Ground state of a quantum graph with two independent loops and five Dirichlet ends

The wires are AB, AD, BD, CE, BO of length 1; BC, BE, AO, CO, DO, EO of length 2. On each, the Hamiltonian is −d²/dx². At an end marked O, ψ = 0. At the vertices A to E, ψ is continuous and its outgoing slopes add up to zero. Bound the lowest level λ₁.

Bounds are rounded outwards (lower ones down, upper ones up), and the tabulated energies are rounded up. Gaps come from the printed bounds.

The total length is 17, and every point has two routes to O that share no wire, so rearrangement onto an interval gives λ₁ ≥ π²/289 ≥ 0.0341.

The torsion function w solves −w″ = 1. Its vertex values, named after the vertices, obey Σ(own − neighbour's)/ℓ = Σℓ/2, summed over a vertex's wires, of lengths ℓ:

5A − 2B − 2D = 4
−2A + 8B − C − 2D − E = 7
−B + 4C − 2E = 5
−2A − 2B + 5D = 4
−B − 2C + 4E = 5

So (A, B, C, D, E) = (8, 8, 9, 8, 9)/2.

wire | ℓ | w, with x from the first end | maximum | ∫w | ∫w²
AB | 1 | 4 + x/2 − x²/2 | 33/8 at x = 1/2 | 49/12 | 16.675
AD | 1 | 4 + x/2 − x²/2 | 33/8 at x = 1/2 | 49/12 | 16.675
BC | 2 | 4 + 5x/4 − x²/2 | 153/32 at x = 5/4 | 55/6 | 42.100
BD | 1 | 4 + x/2 − x²/2 | 33/8 at x = 1/2 | 49/12 | 16.675
BE | 2 | 4 + 5x/4 − x²/2 | 153/32 at x = 5/4 | 55/6 | 42.100
CE | 1 | 9/2 + x/2 − x²/2 | 37/8 at x = 1/2 | 55/12 | 21.008
AO | 2 | 4 − x − x²/2 | 4 at A | 14/3 | 13.600
BO | 1 | 4 − 7x/2 − x²/2 | 4 at B | 25/12 | 5.675
CO | 2 | 9/2 − 5x/4 − x²/2 | 9/2 at C | 31/6 | 16.767
DO | 2 | 4 − x − x²/2 | 4 at D | 14/3 | 13.600
EO | 2 | 9/2 − 5x/4 − x²/2 | 9/2 at E | 31/6 | 16.767

For a positive function, the least value of −w″/w is a lower bound (Barta), so λ₁ ≥ 1/max w ≥ 0.2091. As a trial state, w gives λ₁ ≤ ∫w/∫w² ≈ 56.917/221.64, at most 0.2568.

A bound on λ₂ comes from the trace of the Green function. Between vertices it is the inverse R of the conductance matrix, and 546R has the lower triangle

A: 372
B: 168 252
C: 84 126 427
D: 216 168 84 372
E: 84 126 245 84 427

Setting ψ = 0 at all vertices lowers no level, and reduces Σ1/λₙ by T = Σℓ(Rᵤᵤ + Rᵤᵥ + Rᵥᵥ)/3 = (792 + 960 + 1610 + 792 + 1610 + 1099 + 744 + 252 + 854 + 744 + 854)/1638 = 491/78. It leaves the lowest levels π²/4 and π²/4. So 1/λ₁ ≤ T + 4/π², or λ₁ ≥ 0.1492, and 1/λ₂ ≤ T + 8/π² − 1/0.2568, or λ₂ ≥ 0.311.

With more digits, the energy of w is 56.9167/221.642 ≈ 0.256796, and its variance is 17/221.642 − 0.256796² ≈ 0.010756. Temple's bound is 0.256796 − 0.010756/(0.311 − 0.256796), so λ₁ ≥ 0.0583, no better than Barta's 0.2091. Each further step solves −v″ = w and replaces w by v. The table gives its energy and variance, and Temple's bound both with λ₂ ≥ 0.311 and with λ₂ ≥ 0.632, which an exact count of levels proves.

step | upper | variance | lower, with 0.311 | with 0.632 | smaller gap/upper | time so far
1 | 0.2568 | 0.010756 | 0.0583 | 0.2281 | 11% | <1 ms
2 | 0.253982 | 9.1×10⁻⁵ | 0.25238 | 0.25374 | 0.095% | 2 ms
3 | 0.253865 | 7.4×10⁻⁶ | 0.253735 | 0.253845 | 0.0079% | 3 ms
4 | 0.25384943 | 1.08×10⁻⁶ | 0.2538305 | 0.2538465 | 0.0012% | 4 ms